The saturation field of the spin-(2, 1) Heisenberg chain with biquadratic exchange

Each cell n ∈ ℤ has spins aₙ and bₙ of lengths 2 and 1 (ħ = 1), and

H = H₀ − h Sᶻ_total, with H₀ = Σₙ [aₙ·bₙ + bₙ·aₙ₊₁ − 0.5 [(aₙ·bₙ)² + (bₙ·aₙ₊₁)²]].

Bracket h_sat, the least h at which the polarized state is a ground state.

Bounds, and their ratios to the one-magnon threshold h₁, are rounded outwards (lower ones down, upper ones up). Those ratios and the excesses come from the printed numbers.

The polarized state has ⟨H₀⟩ = 2 × 2 − 2 × 0.5 × 4 = 0 per cell. A magnon (one spin lowered by a step) of momentum k costs an eigenvalue of h + T, where the Hermitian matrix T has

T_aa = −1, T_bb = −2, T_ab = 0.5√2 (1 + e^(−ik)).

With u = cos k, det(h + T) = h² − 3h − u + 1. This is h(h − 3) at k = 0 and (h − 2)(h − 1) at k = π. Over all k, the largest root in h occurs at k = 0. Below it a magnon lowers the energy, so h_sat ≥ h₁ = 3, where det(h + T) = −(u − 1).

N magnons that change H₀ by E prove h_sat ≥ −E/N. A site named twice is lowered twice. On Bloch sums of the magnon pairs a₁a₁, a₁b₁, b₁b₁ and b₁a₂ with momentum 0, H₀ changes by [[−3, √3, −√6, √3], [√3, −4, 2√2, 0], [−√6, 2√2, −10, 2√2], [√3, 0, 2√2, −4]], with lowest level at most −13.0827, so h_sat ≥ 6.5413, above h₁. Each row below limits the span from the first magnon to the last, in sites ordered a₁, b₁, a₂, …, which cramps the larger N.

N | greatest span | states | momentum | mean span | h_sat ≥ | above h₁?
2 | 48 | 98 | 0 | 0.2 | 6.5624 | yes
3 | 24 | 649 | 0 | 2.2 | 5.5333 | yes
4 | 12 | 885 | 0 | 6.8 | 6.5287 | yes
5 | 8 | 872 | 0 | 4.9 | 5.9296 | yes
6 | 6 | 662 | 0 | 4.4 | 6.1743 | yes

The two magnons favour b₁b₁ (69%), a₁b₁ (10%) and b₁a₂ (10%), with the rest spread over other configurations.

From above, H is the sum of the translates of

K = a₂·b₂ + b₁·a₂ − (1/2) [(a₂·b₂)² + (b₁·a₂)²] − h[aᶻ₂ + (1/2) (bᶻ₁ + bᶻ₂)],

whose polarized state lies below all its states with 1, 2, 3 and 4 magnons beyond h ≈ 3.000, 6.869, 6.173 and 6.203 respectively (no larger number needs more than the highest of these), so h_sat ≤ 6.869. Longer runs of sites, and added terms that cancel between translates, give these upper bounds:

best cluster tried of each length | equal shares | best terms added | excess over 6.5624 | time
b₁a₂b₂ | 6.869 | 6.869 | 4.7% | 0.08 s
a₁…b₂ | 9.682 | 6.584 | 0.33% | 0.2 s
b₁…b₃ | 8.923 | 6.5653 | 0.044% | 0.8 s

So 6.5624 ≤ h_sat ≤ 6.5653, which is 2.1 to 2.2 times h₁. The lower bound comes from the row with N = 2 and greatest span 48, and the upper from the row b₁…b₃, by separate certificates that are not printed.